Relaxation rate of a birth–death process with pairwise autocatalysis

A count n = 0, 1, 2, … rises by one at rate b(n) = 12 + 2n + 2n(n − 1) (inflow + division + pairwise autocatalysis) and falls by one at rate d(n) = n + 0.2n(n − 1)(n − 2) (decay + three-body loss). Bound the generator's gap Δ, with no cut-off on n.

Bounds are rounded outwards (lower ones down, upper ones up), and the constant B in Hardy's inequality is rounded up. Percentages come from the printed bounds.

For any observable f, the differences f(n+1) − f(n) decay under a tridiagonal matrix whose row n is −d(n), a(n) = b(n) + d(n+1), −b(n+1). Constants drop out, so its lowest level is Δ. A positive trial vector with successive ratios v(n) gives Chen's Barta-type bound Δ ≥ inf κ(n), κ = a(n) − d(n)/v(n−1) − b(n+1)v(n).
With v = 1, κ = 0.6n² − 4.6n − 1, and runs −1, −5, −7.8, −9.4, −9.8, −9, −7, …. Its least value is at n = 4, and gives no bound.

From π(n+1)/π(n) = b(n)/d(n+1), the equilibrium π runs 4.7×10⁻⁶, 0.000057, 0.00040, 0.0019, 0.0064, 0.017, 0.034, 0.059, 0.086, 0.110, 0.124, 0.126, 0.116, 0.098, 0.076, 0.055, 0.037, 0.023, 0.014, 0.0076, 0.0040, 0.0020, …, with median 11. Hardy's inequality gives Δ ≥ 1/(4B), where B is the largest product of a tail's probability and the resistance Σ1/(πb) between it and the median. From the unrounded π, the largest on each side are 4.72×10⁻⁶ × 19050 for n ≤ 0 and 0.220 × 0.0891 for n ≥ 14. So Δ ≥ 1/(4 × 0.09) ≥ 2.77.

To force κ ≥ x, take p(n) = b(n+1)v(n) from the pivots p(n) = a(n) − x − b(n)d(n)/p(n−1):
n | b | d | a | p at x = 8.3, rounded down | at 8.5, up
0 | 12 | 0 | 13 | 4.7 | 4.5
1 | 14 | 1 | 16 | 4.72 | 4.39
2 | 20 | 2 | 24.2 | 7.42 | 6.59
3 | 30 | 4.2 | 38.8 | 13.5 | 11.2
4 | 44 | 8.8 | 61 | 24 | 18
5 | 62 | 17 | 92 | 39.7 | 25
6 | 84 | 30 | 133 | 61.2 | 23.7
7 | 110 | 49 | 185.2 | 88.8 | −50.7
8 | 140 | 75.2 | 249.8 | 122 | –
9 | 174 | 109.8 | 328 | 163 | –
10 | 212 | 154 | 421 | 212 | –
11 | 254 | 209 | 530 | 271 | –
12 | 300 | 276 | 656.2 | 342 | –
13 | 350 | 356.2 | 800.8 | 427 | –
14 | 404 | 450.8 | 965 | – | –
As p(13) ≥ b(14), continue with v = 1. Then κ(14 + j) − 8.3 ≥ 0.6j² + 12.2j + 43.9 ≥ 0, so Δ ≥ 8.3. The pivot −50.7 shows that a finite block has a level at or below 8.5, so Δ ≤ 8.5.

The same two tests, with x optimized:
pivots kept | tail v | Δ ≥ | Δ ≤ | width over the best upper bound | seconds
3 | 1 | none | 9.41 | – | 0.05
6 | 1 | none | 8.60 | – | 0.04
9 | 1 | none | 8.455 | – | 0.04
13 | 1 | 8.28 | 8.404 | 1.5% | 0.05
16 | 1 | 8.3815 | 8.3909 | 0.11% | 0.05
19 | 1 | 8.38624 | 8.38735 | 0.013% | 0.04
22 | 1 | 8.38662 | 8.38673 | 0.0013% | 0.04

So 8.38662 ≤ Δ ≤ 8.38673, a width of 0.0013% of the upper bound. Hardy reaches 33% of that bound. The test function n has ⟨b⟩/Var n ≈ 280.0/9.954, about 3.35 times that bound (uncertified).